Four electrons in a box with a barrier, in one dimension

Four electrons (ħ = m = 1) move in the continuum between hard walls at x = ±2, in the potential v(x) = 4χ[0, 1], where χ is 1 on its interval and 0 elsewhere. They have the softened Coulomb repulsion w(r) = 1/√(r² + 0.25). E is the lowest singlet, and E′ the lowest triplet.

Bounds, including those on w, one-electron levels and Onsager's cost, are rounded outwards (lower ones down, upper ones up). Tabulated gaps and the percentage recovered come from the printed numbers.

The lowest one-electron levels are:
orbital | free wavenumber | energy to first order in v | certified at least
1 | (1/4)π | 0.308 + 1.637 | 0.877
2 | (1/2)π | 1.234 + 1.000 | 2.470
3 | (3/4)π | 2.776 + 0.788 | 3.443
4 | π | 4.935 + 1.000 | 6.433
Dropping w gives E ≥ 2 × 0.877 + 2 × 2.470 = 6.694, and w ≥ w(4) ≥ 0.248 for each of six pairs raises that to 8.182.

Onsager: w is positive definite, so the four electrons with countercharges 1, 1.1, 0.9 and 0.9 at −1.25, −0.5, 1 and 1.5 have energy ≥ 0, self-terms included. In place of their repulsion, v gains w(|x + 1.25|) + 1.1w(|x + 0.5|) + 0.9w(|x − 1|) + 0.9w(|x − 1.5|), at a cost of ½(4 + 1² + 1.1² + 0.9² + 0.9²)w(0) + 0.81w(0.5) + 1.1w(0.75) + 0.99w(1.5) + 0.99w(2) + 0.9w(2.25) + 0.9w(2.75) ≤ 12.015. The new levels give E ≥ 2 × 4.891 + 2 × 6.455 − 12.015 = 10.677, recovering 78% of w's effect (about 5.10).

A preliminary trial state gives E ≤ 11.8. Bazley's inequality w ≥ P[P(w + c)⁻¹P]⁻¹P − c holds for any projection P and shift c > 0. If P keeps the orbital products with energy under the cutoff 11.8 + 6c, all others stay at or above 11.8, and a finite matrix gives the bound. Projected singly, the pairs in the orbitals (1,1,2,2), even or odd under exchange, would trade means for harmonic means:
pair | number | ⟨w⟩ | 1/⟨1/(w + 0.05)⟩ − 0.05
(1,1) even | 1 | 1.456 | 1.315
(1,2) odd | 3 | 0.571 − 0.031 ≈ 0.540 | 0.493
(1,2) even | 1 | 0.571 + 0.031 ≈ 0.602 | 0.512
(2,2) even | 1 | 1.493 | 1.236
First order is about 6.694 + 1.456 + 3 × 0.540 + 0.602 + 1.493 ≈ 11.865. The cutoff 12.1 keeps eight singlets and gives 11.671. The best trial state's main configurations in the first eight orbitals have these uncertified weights.
orbitals | energy | in that matrix's lowest state | in the best trial state
(1,1,2,2) | 2 × 0.877 + 2 × 2.470 = 6.694 | 0.9849 | 0.9795
(1,2,2,3) | 0.877 + 2 × 2.470 + 3.443 = 9.260 | 0.0086 | 0.0111
(1,1,2,3) | 2 × 0.877 + 2.470 + 3.443 = 7.667 | 0.0026 | 0.0035
(2,2,3,3) | 2 × 2.470 + 2 × 3.443 = 11.826 | 0.0023 | 0.0020
(1,2,2,4) | 0.877 + 2 × 2.470 + 6.433 = 12.250 | left out | 0.0007
(1,1,2,4) | 2 × 0.877 + 2.470 + 6.433 = 10.657 | 0.0009 | 0.0007
(1,1,3,3) | 2 × 0.877 + 2 × 3.443 = 8.640 | 0.0005 | 0.0005
all others | – | 0.0002 | 0.0020

Rayleigh–Ritz gives upper bounds, and gaps are relative to w's effect, 5.10.
c | cutoff | states | lower | upper | gap | time
0.05 | 12.1 | 8 | 11.67 | 11.82 | 2.9% | 0.12 s
0.7 | 16 | 20 | 11.750 | 11.800 | 0.98% | 0.10 s
2 | 23.8 | 64 | 11.7829 | 11.7916 | 0.17% | 0.15 s
5 | 41.8 | 271 | 11.7893 | 11.7904 | 0.022% | 0.30 s
10 | 71.8 | 968 | 11.78975 | 11.79026 | 0.010% | 1.6 s
So 11.78975 ≤ E ≤ 11.79026. Even without w, the enclosures of the orbital energies would leave a gap of 0.00050. The trial state has ⟨Σw⟩ ≈ 5.03 and largest natural occupations 1.997, 1.994, 0.007, 0.001.

The same method encloses the other states.
state | bound without w | main orbitals and weight | lower | upper | minus E
lowest triplet | 7.667 | (1,1,2,3), 99% | 12.91707 | 12.91754 | [1.12681, 1.12779]
lowest quintet | 13.223 | (1,2,3,4), 99% | 17.82612 | 17.82658 | [6.03586, 6.03683]
The ratio of the quintet's excitation energy to the triplet's lies in [5.3519, 5.3575].

Other repulsions give:
w | E | E′ − E
0.1/√(r² + 0.25) | [7.21312, 7.21362] | [0.98758, 0.98853]
0.25/√(r² + 0.25) | [7.98409, 7.98461] | [1.01102, 1.01200]
0.5/√(r² + 0.25) | [9.26122, 9.26176] | [1.05020, 1.05124]
1.5/√(r² + 0.25) | [14.28803, 14.28872] | [1.19798, 1.19966]